40 bosons on Haldane's sphere at 2l = 18 with gate-screened repulsion

N = 40 bosons share the 19 orbitals of one Landau level on a sphere, a finite shell with l = 9. That is the value 2l = (1/2) N − 2 of the Read–Rezayi ν = 2 state. With n_m the number of pairs of angular momentum 2l − m (m even), and Haldane's pseudopotentials V_m as coefficients,
H = 0.7029 n₀ + 0.1595 n₂ + 0.089 n₄ + 0.0618 n₆ + 0.048 n₈ + 0.0401 n₁₀ + 0.0353 n₁₂ + 0.0323 n₁₄ + 0.0306 n₁₆ + 0.03 n₁₈.
These are the rounded values for 1/r − 1/√(r² + 16) (in units of e²/εℓ) in the n = 0 Landau level, with r the chord in magnetic lengths ℓ and radius √9. There is no neutralizing background. Bound the ground-state energy E.

Bounds are rounded outwards (lower ones down, upper ones up), and the certificate's constant down. Gaps come from the printed numbers, and the shares of the excess are rounded to sum to 100%.

The 10 numbers n_m ≥ 0 sum to 780. Spread evenly over the pair states they give 156.08, the mean energy of all 4.5×10¹⁴ states. The occupations 4 0 0 0 13 0 0 0 0 0 0 15 0 0 0 0 0 8 0 of the L_z orbitals give E ≤ 120.61. An unrestricted condensate (0.2 s) gives E ≤ 123.88. Gaps to the best upper bound are given as shares of the 35.47 gained below that mean.

Minimizing ⟨H⟩ over mean n_m, under conditions that every state obeys, bounds E from below. The rank-k density multipole has the square G_k = 40 + 2 Σ R_k(m) n_m ≥ 0, where the 6j symbol in R_k(m) = 19(−1)^m{9 9 18−m; 9 9 k} makes it a polynomial in x = (18 − m)(19 − m)/180 − 1: R₁ = x, R₂ = (180 x² + x − 60)/119.
With G₁ alone, the minimum 55.82 has n₄ = 280 and n₆ = 500, where R₁ ≈ 0.167, −0.133 and G₁ = 0. Dually, with rounded multipliers, every V_m ≥ 0.0738 + 0.0907 R₁, and Σ R_k n_m ≥ −20, so E ≥ 780·0.0738 − 20·0.0907 ≥ 55.75.
With G₁ and G₂ alone, the minimum 72.05 has n₂ ≈ 192.55, n₄ ≈ 402.03 and n₁₈ ≈ 185.42, where R₂ ≈ −0.105, −0.461, 1.000 and G₁ = G₂ = 0. Dually, again with rounded multipliers, every V_m ≥ 0.0975 + 0.1350 R₁ + 0.0674 R₂, so E ≥ 780·0.0975 − 20·0.2024 ≥ 72.00.
With G₁, …, G₃ alone, the minimum 85.67 has n₀ ≈ 12.71, n₂ ≈ 384.53, n₈ ≈ 7.92 and n₁₀ ≈ 374.84, where R₃ ≈ 0.530, −0.440, 0.440, 0.371 and G₁ = G₂ = G₃ = 0.
With G₁, …, G₄ alone, the minimum 103.15 has n₀ ≈ 53.74, n₂ ≈ 282.93, n₆ ≈ 27.34, n₈ ≈ 338.17 and n₁₈ ≈ 77.82, where R₄ ≈ 0.346, −0.357, 0.332, −0.072, 1.000 and G₁ = G₂ = G₃ = G₄ = 0.
Each row gives the bound, and the multipole that its minimum violates most, both from unrounded n_m.
conditions | E ≥ | gap | worst multipole | time
G_k, k ≤ 1 | 55.82 | 183% | G₂ = −696 | <1 ms
G_k, k ≤ 2 | 72.05 | 137% | G₃ = −707 | <1 ms
G_k, k ≤ 3 | 85.67 | 99% | G₄ = −535 | 1 ms
G_k, k ≤ 4 | 103.15 | 49% | G₅ = −334 | 2 ms
G_k, k ≤ 5 | 107.35 | 37% | all ≥ 0 | 2 ms
Onsager's choice, subtracting the potential's own multipole expansion, gives 102.74 (gap 50%).

A rounded certificate for the full linear program subtracts
0.1327 G₁ + 0.1222 G₂ + 0.0866 G₃ + 0.0443 G₄ + 0.0137 G₅
from H, leaving the constant −15.98000 and pair energies ≥ 0.15806. So E ≥ 780·0.15806 − 15.98000 ≥ 107.30. The best trial state's excess of 13.31 over that sits, by unrounded values, in G₂ (29%), G₁ (27%), G₃ (22%), G₄ (12%), n₄ (5%) and G₅ (4%), with the other 1% in smaller terms. The unrounded certificate, which isn't printed, proves the stronger 107.35.

In all, 107.35 ≤ E ≤ 120.61, with the lower bound from the unrounded certificate.

The mean n_m at each optimum, and the structure factor from all the unrounded n_m (uncertified):
m | x | spread evenly | linear program | best trial
0 | 0.90 | 151.89 | 64.62 | 89.32
2 | 0.51 | 135.47 | 242.34 | 203.31
4 | 0.17 | 119.05 | 0 | 51.11
6 | −0.13 | 102.63 | 209.94 | 157.67
8 | −0.39 | 86.21 | 99.05 | 113.20
10 | −0.60 | 69.79 | 0 | 16.82
12 | −0.77 | 53.37 | 84.49 | 66.99
14 | −0.89 | 36.95 | 79.57 | 77.50
16 | −0.97 | 20.53 | 0 | 4.09
18 | −1.00 | 4.11 | 0 | 0
G_k/40 for k = 1, …, 12, linear program: 0, 0, 0, 0, 0, 0.48, 10.47, 5.68, 2.02, 1.62, 0.49, 2.98.
Best trial: 0.67, 0.79, 0.84, 0.94, 1.04, 1.37, 8.12, 3.67, 2.79, 2.67, 1.30, 2.79.

Adding ⟨H⟩ ≤ 120.61 and extremizing each quantity proves that every ground state has 64.61 ≤ ⟨n₀⟩ ≤ 99.56, 77.40 ≤ ⟨n₂⟩ ≤ 263.03, ⟨G₇⟩ ≤ 434.51 and G₁ ≤ 100.0. As L(L + 1) = 90 G₁, its angular momentum is L ≤ 94, out of a possible 360.